Is the CCSD density matrix that of any state? Formaldehyde oxide (H₂COO) with C–O1 at 2.1 Å, (8e, 8o)

The model geometry is planar Cs, with these bond lengths in Å: C–O1 1.26; O1–O2 1.30; C–H1 1.09; C–H2 1.08. Angles: O2–O1–C 121°, H1–C–O1 119°, H2–C–O1 116°. Dihedral: H1–C–O1–O2 0°. From there C–O1 is set to 2.1 Å, the pieces moving rigidly. H is the Coulomb Hamiltonian of 8 electrons in the 8 natural orbitals of a ¹A′ CASSCF/cc-pVDZ solution, with 8 inner orbitals (7 a′, 1 a″) kept full. This finite model is defined by its integrals in double precision, and its lower bounds say nothing about the continuum.

Orbitals (Cs labels; main atomic weights):
1 (a′): σ(C–H2); H2 1s 42%, C 2p 35%
2 (a′): σ(O1–O2); O2 2p 49%, O1 2p 49%
3 (a′): σ(C–O1); O1 2p 54%, C 2p 32%
4 (a″): mixed π; C 2p 49%, O2 2p 44%
5 (a″): π*(C–O1, O1–O2); C 2p 50%, O2 2p 40%
6 (a′): σ*(C–O1); C 2p 43%, O1 2p 36%
7 (a′): σ*(O1–O2); O2 2p 41%, O1 2p 39%
8 (a′): σ*(C–H2); H2 1s 54%, C 2p 28%

The determinant Φ with occupations |22220000⟩ lies at −188.2331 hartree. E is H's lowest singlet eigenvalue, in millihartree (mEh) from there, and −E will be called the correlation energy. Which positivity conditions do the CCSD moments break, and does that take the CCSD energy below E?

Energy bounds are rounded outwards (lower ones down, upper ones up), and the Hartree–Fock, MP2, CCSD and CCSD(T) energies towards E. The bounds' gaps, and the percentages that follow, come from the printed numbers.

⟨H⟩ is linear in the one- and two-electron density matrices (the moments), so its minimum under conditions that every state obeys is a lower bound, here certified in interval arithmetic. The minimizing moments are called the optimum. With annihilators a, occupations n = a†a and their total N, ⟨B†B⟩ ≥ 0 for any linear combination B of monomials aa (D), a†a† (Q) or a†a (G). For aaa (T1) or a†aa (T2), the three-electron terms cancel in ⟨B†B + BB†⟩ ≥ 0. The moments are spin-invariant, and obey the sum rules ⟨X(N − 8)⟩ = ⟨XS_z⟩ = 0 for X = 1 or a†a.

Full CI (924 ¹A′ functions) gives a state Ψ with the leading weights |22220000⟩ 0.472, |22202000⟩ 0.316, |22020200⟩ 0.065, |22111100⟩ 0.062, |22002200⟩ 0.050, |20220020⟩ 0.0084. Ψ proves E ≤ −345.928 and is numerically exact, so a lower bound's gap to that is its own slack. MP2, CCSD (iterated from the CISD amplitudes) and CCSD(T) are floating-point values for the same H, on the restricted Hartree–Fock solution that Φ relaxes to. Its HOMO–LUMO gap is 0.29 hartree. In mEh from Φ, it lies at −52.683, MP2 at −105.747, CCSD at −302.922 and CCSD(T) at −4805.311.

The CCSD moments are symmetrized matrix elements between its left (Λ) and right states. They obey the sum rules and give its energy, but since the two states differ, squares need not be positive. Like the optima, they are uncertified. In this selection, n with no arrow counts both spins, and S is an orbital's spin.
rounded mean of | Ψ | CCSD | DQG+T1+T2 | DQG
n₁ | 1.980 | 1.981 | 1.979 | 1.974
n₂ | 1.959 | 1.976 | 1.958 | 1.951
n₃ | 1.694 | 1.724 | 1.693 | 1.703
n₄ | 1.175 | 1.274 | 1.199 | 1.223
n₅ | 0.825 | 0.720 | 0.801 | 0.776
n₆ | 0.307 | 0.282 | 0.308 | 0.300
n₇ | 0.041 | 0.025 | 0.042 | 0.049
n₈ | 0.019 | 0.019 | 0.020 | 0.024
a†₅↑a†₅↓a₄↓a₄↑ | −0.458 | −0.406 | −0.453 | −0.470
a†₆↑a†₆↓a₃↓a₃↑ | −0.310 | −0.312 | −0.309 | −0.336
a†₇↑a†₇↓a₂↓a₂↑ | −0.134 | −0.134 | −0.134 | −0.140
S₅·S₆ | −0.038 | −0.026 | −0.041 | −0.018
S₃·S₄ | −0.038 | −0.026 | −0.040 | −0.017

An eigenvalue is the least value of a condition's mean square over B with coefficients of norm 1. For the CCSD moments:
condition | eigenvalue | its operator B
D | −0.43 | 0.62 a₅↓a₄↑ − 0.62 a₅↑a₄↓ − 0.34 a₄↓a₄↑ − 0.20 a₆↓a₃↑ + 0.20 a₆↑a₃↓ + …
Q | −0.42 | 0.63 a†₄↑a†₅↓ − 0.63 a†₄↓a†₅↑ + 0.27 a†₅↑a†₅↓ − 0.21 a†₄↑a†₄↓ − 0.20 a†₃↑a†₆↓ + …
G | −0.85 | 0.35 a†₃↑a₆↑ + 0.35 a†₃↓a₆↓ − 0.26 n₅↑ − 0.26 n₅↓ − 0.26 a†₄↑a₅↑ + …
T1 | −0.59 | 0.48 a₅↓a₄↑a₃↑ − 0.48 a₅↑a₄↓a₃↑ − 0.48 a₄↓a₄↑a₃↑ − 0.28 a₆↑a₅↑a₄↓ + 0.23 a₆↑a₃↓a₃↑ + …
T2 | −1.0 | 0.40 n₅↑a₄↑ + 0.38 a†₅↓a₅↑a₄↓ + 0.33 n₄↓a₅↑ + 0.32 a†₄↓a₅↓a₄↑ + 0.31 a†₃↑a₆↑a₅↑ + …

CCSD violates D, for example on orbitals 4 [mixed π] and 5 [π*(C–O1, O1–O2)]. For B = a₅↓a₄↑, B†B = n₄↑n₅↓ has the mean 0.012 in Ψ, but −0.067 in CCSD.

CCSD violates Q, for example on orbitals 3 [σ(C–O1)] and 4 [mixed π]. For B = a†₃↑a†₄↑, B†B = (1−n₃↑)(1−n₄↑) = 1 − n₃↑ − n₄↑ + n₃↑n₄↑ has the mean 0.056 in Ψ, but −0.066 in CCSD.

CCSD violates G, for example on orbitals 3 [σ(C–O1)], 4 [mixed π], 5 [π*(C–O1, O1–O2)] and 6 [σ*(C–O1)]. Take B₁ = a†₆↑a₄↑ and B₂ = a†₃↑a₅↑.
rounded mean of | Ψ | CCSD
B₁†B₁ = n₄↑(1−n₆↑) = n₄↑ − n₄↑n₆↑ | 0.512 | 0.463
B₂†B₂ = (1−n₃↑)n₅↑ = n₅↑ − n₃↑n₅↑ | 0.077 | −0.036
B₁†B₂ = a†₄↑a₆↑a†₃↑a₅↑ = a†₃↑a†₄↑a₆↑a₅↑ | −0.054 | −0.269
The last column's −0.036 for B₂ is already impossible, and the cross term makes it worse. For B = B₁ + 2B₂, ⟨B†B⟩ = 0.463 − 4×0.036 − 4×0.269 = −0.757, against 0.604 in Ψ.

CCSD violates T1, for example on orbitals 3 [σ(C–O1)], 4 [mixed π] and 5 [π*(C–O1, O1–O2)]. Take B₁ = a₄↓a₄↑a₃↑ and B₂ = a₅↓a₄↑a₃↑ (braces are anticommutators).
rounded mean of | Ψ | CCSD
{B₁†, B₁} = n₃↑n₄↑n₄↓ + (1−n₃↑)(1−n₄↑)(1−n₄↓) = 1 − n₃↑ − n₄↑ − n₄↓ + n₃↑n₄↑ + n₃↑n₄↓ + n₄↑n₄↓ | 0.538 | 0.410
{B₂†, B₂} = n₃↑n₄↑n₅↓ + (1−n₃↑)(1−n₄↑)(1−n₅↓) | 0.008 | −0.044
{B₁†, B₂} = [n₃↑n₄↑ − (1−n₃↑)(1−n₄↑)]a†₄↓a₅↓ = −(1 − n₃↑ − n₄↑)a†₄↓a₅↓ | 0.001 | 0.336
The last column's −0.044 for B₂ is already impossible, and the cross term makes it worse. For B = B₁ − B₂, ⟨B†B + BB†⟩ = 0.410 − 0.044 − 2×0.336 = −0.306, against 0.544 in Ψ.

CCSD violates T2, for example on orbitals 3 [σ(C–O1)], 4 [mixed π] and 5 [π*(C–O1, O1–O2)]. Take B₁ = a†₃↓a₅↓a₅↑ and B₂ = a†₃↓a₅↓a₄↑.
rounded mean of | Ψ | CCSD
{B₁†, B₁} = (1−n₃↓)n₅↑n₅↓ + n₃↓(1−n₅↑)(1−n₅↓) = n₃↓ − n₃↓n₅↑ − n₃↓n₅↓ + n₅↑n₅↓ | 0.538 | 0.402
{B₂†, B₂} = (1−n₃↓)n₄↑n₅↓ + n₃↓(1−n₄↑)(1−n₅↓) | 0.008 | −0.052
{B₁†, B₂} = [(1−n₃↓)n₅↓ − n₃↓(1−n₅↓)]a†₅↑a₄↑ = −(n₃↓ − n₅↓)a†₅↑a₄↑ | −0.001 | −0.336
The last column's −0.052 for B₂ is already impossible, and the cross term makes it worse. For B = B₁ + B₂, ⟨B†B + BB†⟩ = 0.402 − 0.052 − 2×0.336 = −0.322, against 0.544 in Ψ.

The lower bounds L are:
conditions | L | gap over −E | seconds
DQ | −2839.492 | 721% | 0.2
DQG | −362.886 | 4.9% | 0.3
DQG+T1 | −350.322 | 1.3% | 0.6
DQG+T1+T2 | −347.002 | 0.31% | 4.9
Each comes with an identity ⟨H⟩ − L = a sum of squares, which holds for any moments that obey the sum rules. Split by condition, the certificates found give, in mEh:
certificate | moments | D | Q | G | T1 | T2 | rounding | ⟨H⟩ − L
DQ | Ψ | 1163.265 | 1330.298 | – | – | – | 0.001 | 2493.564
DQ | CCSD | 1134.372 | 1402.197 | – | – | – | 0.001 | 2536.570
DQG | Ψ | 3.434 | 1.221 | 12.302 | – | – | 0.001 | 16.958
DQG | CCSD | 6.506 | −1.104 | 54.562 | – | – | 0.000 | 59.964
DQG+T1 | Ψ | 0.253 | 0.311 | 1.716 | 2.113 | – | 0.001 | 4.394
DQG+T1 | CCSD | 11.009 | 8.844 | 44.270 | −16.724 | – | 0.001 | 47.400
DQG+T1+T2 | Ψ | 0.069 | 0.080 | 0.389 | 0.053 | 0.483 | 0.000 | 1.074
DQG+T1+T2 | CCSD | 12.468 | 7.374 | 19.938 | −2.451 | 6.751 | 0.000 | 44.080

CCSD is at least 43.006 mEh above E (about 12% of −E), although no state has its moments. DQ already shows that CCSD(T) is below E, and DQG+T1+T2 puts it at least 4458.309 mEh below (about 1289% of −E). MP2 is at least 240.181 mEh above E (about 69% of −E).